Effective mass along ∇x from the ground state's density, in a monoclinic lattice with space group P2/m

In the infinite continuum, H = −∇² + (∇²√ρ)/√ρ has ground state √ρ, where

ρ = 1 + 0.15 C₁ + 0.2 C₂ − 0.5 C₃
C₁ = cos x
C₂ = cos z
C₃ = cos x cos y

The coordinates are the phases of the reciprocal basis vectors, in which ∇² = ∂x² + 0.5∂x∂z + 1.25∂y² + 1.5∂z². For small k along ∇x the lowest band is φ|k|². Bound φ = m/m*, which is also a mean-field condensate's superfluid fraction at this density.

Bounds are rounded outwards (lower ones down, upper ones up). Percentages come from the printed numbers.

For periodic u, the state √ρ exp(iκ(x + u)) has energy κ²J, where J = ⟨ρ|∇(x + u)|²⟩ is a mean over the cell. The best u is exact to order κ², so φ = min J. Term by term, 0.15 ≤ ρ ≤ 1.85, so φ ≥ 0.15. By Cauchy–Schwarz, any conserved current also gives a lower bound. A uniform one gives φ ≥ 1/⟨1/ρ⟩ ≥ 0.87. At fixed x, ρ averages to 1 + 0.15 cos x, so the best u(x) gives the harmonic mean of that, φ ≤ 0.989.

Any u has a residual r = ∇·ρ∇(x + u), and correcting it would lower J by exactly ⟨r (−∇·ρ∇)⁻¹ r⟩. Replacing ρ there by its extremes puts the minimum between J − R/0.15 and J − R/1.85, where R = ⟨r (−∇²)⁻¹ r⟩. These eleven waves are needed, with −∇²f = tf:

wave | t | mean square
f₁ = sin x | 1 | 1/2
f₂ = sin z | 1.5 | 1/2
f₃ = sin x cos y | 2.25 | 1/4
f₄ = sin(x − z) | 2 | 1/2
f₅ = sin(x + z) | 3 | 1/2
f₆ = sin(x − z) cos y | 3.25 | 1/4
f₇ = sin 2x | 4 | 1/2
f₈ = sin(x + z) cos y | 4.25 | 1/4
f₉ = sin 2x cos y | 5.25 | 1/4
f₁₀ = sin 2z | 6 | 1/2
f₁₁ = sin 2x cos 2y | 9 | 1/4

∇x·∇C₁ = −f₁, ∇x·∇C₂ = −0.25 f₂ and ∇x·∇C₃ = −f₃. So u = 0 has r = −0.15 f₁ − 0.05 f₂ + 0.5 f₃ and R = 0.15²×(1/2)/1 + 0.05²×(1/2)/1.5 + 0.5²×(1/4)/2.25 ≈ 0.03986, giving 0.734 ≤ φ ≤ 0.979, which gains nothing from below. Next vary u in f₁, f₂ and f₃.

−∇·(C₁∇f₁) = f₇
−∇·(C₂∇f₁) = (3/8) f₄ + (5/8) f₅
−∇·(C₃∇f₁) = f₉
−∇·(C₁∇f₂) = −(5/8) f₄ + (7/8) f₅
−∇·(C₂∇f₂) = (3/2) f₁₀
−∇·(C₃∇f₂) = −(5/8) f₆ + (7/8) f₈
−∇·(C₁∇f₃) = (13/8) f₉
−∇·(C₂∇f₃) = f₆ + (5/4) f₈
−∇·(C₃∇f₃) = (1/2) f₇ + (9/8) f₁₁

With coefficients c₁, c₂ and c₃, J = 1 + 0.15 c₁ + 0.05 c₂ − 0.25 c₃ + 0.5 c₁² + 0.75 c₂² + 0.5625 c₃². Near its minimum, u = −0.15 f₁ − 0.03 f₂ + 0.22 f₃ has J ≈ 0.9602 and
r = −0.005 f₂ + 0.005 f₃ + 0.0084375 f₄ + 0.0226875 f₅ − 0.034625 f₆ + 0.0775 f₇ − 0.068125 f₈ − 0.128625 f₉ + 0.009 f₁₀ + 0.12375 f₁₁.
Then R ≈ 0.00245 (its largest parts being 32% from f₉, 31% from f₇ and 17% from f₁₁), so 0.943 ≤ φ ≤ 0.959. The best u has the symmetry of ∇x·∇ρ, and all such waves up to a cutoff give:

symmetrized waves in u | J ≤ | φ ≥ | φ ≤ | width/(1 − φ) | time
4 with t ≤ 2.25 | 0.961 | 0.943 | 0.959 | 37% | 0.9 ms
9 with t ≤ 4.25 | 0.9589 | 0.9494 | 0.9581 | 20% | 0.8 ms
20 with t ≤ 7.25 | 0.9579 | 0.9535 | 0.9576 | 9.5% | 1 ms
47 with t ≤ 13.25 | 0.95712 | 0.95664 | 0.95708 | 1.0% | 1 ms
105 with t ≤ 24 | 0.957016 | 0.956962 | 0.957011 | 0.11% | 2 ms
236 with t ≤ 41 | 0.9570022 | 0.9569982 | 0.9570019 | 0.0086% | 4 ms
527 with t ≤ 72 | 0.95700111 | 0.95700089 | 0.95700110 | 0.00049% | 15 ms

So 1.04493087 ≤ m*/m ≤ 1.04493111. Second order in ρ − 1 gives 1 − 0.03986, which is provably too high, by about 7.3% of 1 − φ. Along ∇y, φ lies in [0.9628, 0.9629], so that direction is lighter. Along ∇z, φ lies in [0.9771, 0.9772], so that direction is lighter.

Changing the modulation gives:

ρ | second order | certified φ
1 + 0.075 C₁ + 0.1 C₂ − 0.25 C₃ | 0.9900 | [0.9898, 0.9899]
1 + 0.2 C₂ − 0.5 C₃ | 0.9714 | [0.9699, 0.9700]
1 + 0.15 C₁ − 0.5 C₃ | 0.9610 | [0.9586, 0.9587]
1 + 0.15 C₁ + 0.2 C₂ | 0.9879 | [0.9877, 0.9878]